Weighted clusters for the spin-1/2 Heisenberg model in a field on a modulated square lattice, J = (0.5, 0.8, 1, 0.6), h = 0.6

Spins 1/2 sit on an infinite square lattice with a periodic pattern of couplings. Its 2D cell has eight sites (A1 to A4, B1, B2, C, D), and B2(−1,0) is B2 shifted by (−1,0) cells. Each cell's 16 bonds form four symmetry classes:
class 1, J₁ = 0.5: A1–B1, A2–B2(−1,0), A3–B2, A4–B1 (making three-site paths)
class 2, J₂ = 0.8: A1–C(−1,−1), A2–C, A3–C, A4–C(0,−1) (making four-arm stars)
class 3, J₃ = 1: A1–D, A2–D(0,1), A3–D(1,1), A4–D (making four-arm stars)
class 4, J₄ = 0.6: A1–B2(−1,0), A2–B1, A3–B1, A4–B2 (making three-site paths)
H = Σ J Sᵢ·Sⱼ − h Σ Sᶻᵢ counts each bond once, with h = 0.6 and ħ = 1. Bound the ground-state energy per site, e.

Bounds are rounded outwards (lower ones down, upper ones up), and the levels in the term-by-term sum down. Unless stated otherwise, gaps and percentages come from the printed numbers.

Let c₁, c₂, c₃, c₄ be the means of ⟨S·S⟩ over each class and m(A), m(B), m(C), m(D) those of ⟨Sᶻ⟩ over each letter's sites. Then e = 0.25 c₁ + 0.4 c₂ + 0.5 c₃ + 0.3 c₄ − 0.3 m(A) − 0.15 m(B) − 0.075 m(C) − 0.075 m(D). Let each bond take the field (6/29)|J| from an A site, (3/11)|J| from a B site, 0.1875 |J| from a C site and 0.15 |J| from a D site. One bond splits by its total Sᶻ, with levels −0.125 ± √(0.25² + (21/1276)²), 13/2552, 625/2552 in class 1; −0.2 ± √(0.4² + (9/1160)²), 49/1160, 83/232 in class 2; −0.25 ± √(0.5² + (33/1160)²), 83/1160, 497/1160 in class 3; −0.15 ± √(0.3² + (63/3190)²), 39/6380, 375/1276 in class 4. Term by term, e ≥ −(1/2) × 0.3756 − (1/2) × 0.6001 − (1/2) × 0.7509 − (1/2) × 0.4507 > −1.0887.

Any state bounds e from above. These repeat a unit along the given cell vectors, perhaps with commuting or disjoint gates on top, so that interval arithmetic can evaluate them on the infinite lattice.
optimized unit | repeated by | e ≤
eight unentangled spins | (1,0) (0,1) | −0.3955
eight spins with 16 commuting gates exp(−iθSᶻSᶻ), one a bond, in local axes | (1,0) (0,1) | −0.4907
one 16-site cluster | (1,1) (1,−1) | −0.4822
one 16-site cluster joined by four 4-site gates | (1,1) (1,−1) | −0.4999

For Anderson's cluster bound, spread one cell's total couplings, 2 for c₁, 3.2 for c₂, 4 for c₃, 2.4 for c₄, −2.4 for m(A), −1.2 for m(B), −0.6 for m(C) and −0.6 for m(D), over the matching terms in a cluster, to make an operator W. Averaged over its symmetry copies, ⟨W⟩ = 8e in the ground state, so e ≥ λ/8 for its lowest eigenvalue λ. The weights can be tuned, and other terms added with weights that cancel over equivalent places, since neither changes that average. These are five of 38 clusters tried with tuned weights, each the best trade-off of bound and simplicity in its size range, except IV, picked as a weaker contrast:
I, A1 with its four neighbours and two further sites: A1, B1, B2(−1,0), C(−1,−1), D, A3(−1,−1), A4
II, a class-3 bond with its six neighbours and one further site: A1, D, A3(−1,−1), C(−1,−1), A4, B1, A2(0,−1), B2(−1,0), A4(−1,0)
III, a square with its eight neighbours: A1, D, A3(−1,−1), C(−1,−1), A4(−1,0), A2(−1,−1), B2(−1,0), B1(−1,−1), A4, A2(0,−1), B1, B2(−1,−1)
IV, a square with six of its eight neighbours and two further sites: A1, B2(−1,0), A4(−1,0), C(−1,−1), A2(−1,−1), A3(−1,−1), D, D(−1,0), B1, B1(−1,0), A4, A1(−1,0)
V, a square with its eight neighbours and two further sites: A1, D, A3(−1,−1), C(−1,−1), A4(−1,0), A2(−1,−1), B2(−1,0), B1(−1,−1), A4, A2(0,−1), B1, B2(−1,−1), A2, A4(−1,−1)

The table has certified lower bounds on e, with the number of free weights in brackets. The gap is from a row's best bound to the best trial state's energy, relative to that energy's magnitude, 0.4999.
cluster | sites | bonds by class | equal weights | tuned weights | added pair terms | added three-site terms | gap | seconds
I | 7 | 2+2+3+1 | −0.6415 | −0.5844 (7) | −0.5840 (15) | −0.5835 (28) | 17% | 0.5
II | 9 | 2+3+4+2 | −0.6112 | −0.5630 (12) | −0.5553 (36) | −0.5521 (106) | 10% | 3
III | 12 | 4+4+4+4 | −0.5686 | −0.5469 (7) | −0.5418 (23) | −0.5389 (85) | 7.8% | 7
IV | 12 | 4+4+6+2 | −0.5879 | −0.5571 (7) | −0.5548 (19) | −0.5528 (57) | 11% | 4
V | 14 | 6+4+4+6 | −0.5622 | −0.5393 (10) | −0.5334 (32) | not run | 6.7% | 20
On V, tuned weights close 37% of the gap from −0.5622 and added pair terms 9.5%.

Number the sites of V from 1 to 14. Each row's terms share its weight evenly.
for | terms | equal weight | mean in a ground state of that W | tuned weight
c₁ | 1–11, 3–12 | 2/3 | −0.300 | 1.47
c₁ | 7–13, 8–14 | 2/3 | −0.353 | 0.3
c₁ | 9–11, 10–12 | 2/3 | −0.371 | 0.23
c₂ | 1–4, 3–4 | 1.6 | −0.332 | 2.26
c₂ | 4–5, 4–6 | 1.6 | −0.371 | 0.94
c₃ | 1–2, 2–3 | 2 | −0.334 | 2.72
c₃ | 2–9, 2–10 | 2 | −0.380 | 1.28
c₄ | 1–7, 3–8 | 0.8 | −0.338 | 1.77
c₄ | 5–7, 6–8 | 0.8 | −0.441 | 0.4
c₄ | 11–13, 12–14 | 0.8 | −0.466 | 0.23
m(A) | 1, 3 | −0.6 | 0.129 | −1.82
m(A) | 5, 6 | −0.6 | 0.168 | −0.25
m(A) | 9, 10 | −0.6 | 0.211 | −0.21
m(A) | 13, 14 | −0.6 | 0.211 | −0.12
m(B) | 7, 8 | −0.6 | −0.075 | −0.7
m(B) | 11, 12 | −0.6 | −0.087 | −0.5
m(C) | 4 | −0.6 | −0.043 | −0.6
m(D) | 2 | −0.6 | −0.070 | −0.6
Equal weights let c₄ be −0.466 on 11–13 but −0.338 on the equivalent 1–7. Tuning gives these two terms the weights 0.12 and 0.89, and both means become −0.352 in a mixture of the tuned W's lowest states. For total Sᶻ = −1, 0, 1, 2, 3, W's lowest levels are −4.2318, −4.2877, −4.3137, −4.2740, −4.1431, and no other sector goes below the least of them. With these rounded weights, interval Cholesky factorization proves W ≥ −4.3138, so e ≥ −0.5393.

That optimum still tells apart operators that the lattice makes equivalent. Added terms equalize the sets (a), (b) and (c) in turn, each the best of up to four tried, using six of the 22 further free weights.
set | added terms | mean just before its turn | weight
(a) | SˣSˣ + SʸSʸ on 1–3 | 0.154 | −0.617
(a) | SˣSˣ + SʸSʸ on 5–6 | 0.227 | 0.273
(a) | SˣSˣ + SʸSʸ on 9–10 | 0.229 | 0.344
(b) | SˣSˣ + SʸSʸ on 1–7, 3–8 | −0.261 | 1.253
(b) | SˣSˣ + SʸSʸ on 5–7, 6–8 | −0.272 | −0.603
(b) | SˣSˣ + SʸSʸ on 11–13, 12–14 | −0.283 | −0.65
(c) | Sᶻ₁Sᶻ₃ | 0.040 | −0.32
(c) | Sᶻ₅Sᶻ₆ | 0.067 | 0.151
(c) | Sᶻ₉Sᶻ₁₀ | 0.076 | 0.169
The 18 earlier weights are now 1.527, 0.312, 0.161, 2.231, 0.969, 2.67, 1.33, 1.04, 0.723, 0.637, −1.612, −0.332, −0.239, −0.217, −0.67, −0.53, −0.6, −0.6. With this rounding, W ≥ −4.2728, so e ≥ −0.5341, a gain of 0.0052. With unrounded weights, the three steps bring 53%, 29% and 18% of the gain. The table's −0.5334 comes from a separate certificate, with all 32 free weights tuned to seven decimals.

The best lower bound is the table's entry for V with added pair terms, whose certificate isn't printed. So −0.5334 ≤ e ≤ −0.4999, which is 0.1044 to 0.1379 below the unentangled state's −0.3955. Diagonalizing 16 sites with periods (1,1) (1,−1) gives an uncertified −0.5258.
uncertified mean | optimum of cluster V | best trial state | difference × coefficient in e
c₁ | −0.3317 | −0.2586 | 0.0183
c₂ | −0.3384 | −0.3320 | 0.0026
c₃ | −0.3464 | −0.3447 | 0.0009
c₄ | −0.3523 | −0.2668 | 0.0257
m(A) | 0.0302 | 0.0906 | −0.0181
m(B) | 0.1183 | 0.1314 | −0.0020
m(C) | 0.0722 | 0.0345 | 0.0028
m(D) | 0.0520 | 0.0088 | 0.0032
The last column adds up to 0.0334, which differs from cluster V's gap of 0.0335 owing to rounding.

Retuning cluster III, without added terms, at other values of h gives these bounds, beside some of its uncertified means:
h | e ≥ | m(A) | m(B) | m(C) | m(D)
0 | −0.5271 | 0.00 | 0.00 | 0.00 | 0.00
0.2 | −0.5278 | −0.04 | 0.09 | 0.07 | 0.06
0.4 | −0.5343 | −0.05 | 0.18 | 0.12 | 0.10
0.8 | −0.5624 | 0.02 | 0.19 | 0.13 | 0.09
1 | −0.5830 | 0.10 | 0.22 | 0.12 | 0.07
1.4 | −0.6447 | 0.18 | 0.28 | 0.14 | 0.06
Used as a trial state at another h, the original ground state has energy e + (−0.5 m(A) − 0.25 m(B) − 0.125 m(C) − 0.125 m(D))(h − 0.6), which can't be below that row's bound. Since e ≤ −0.4999, h = 1.4 gives 0.5 m(A) + 0.25 m(B) + 0.125 m(C) + 0.125 m(D) ≤ (−0.6447 + 0.4999)/(−0.8) ≤ 0.181 and h = 0 gives 0.5 m(A) + 0.25 m(B) + 0.125 m(C) + 0.125 m(D) ≥ (−0.5271 + 0.4999)/0.6 ≥ −0.046.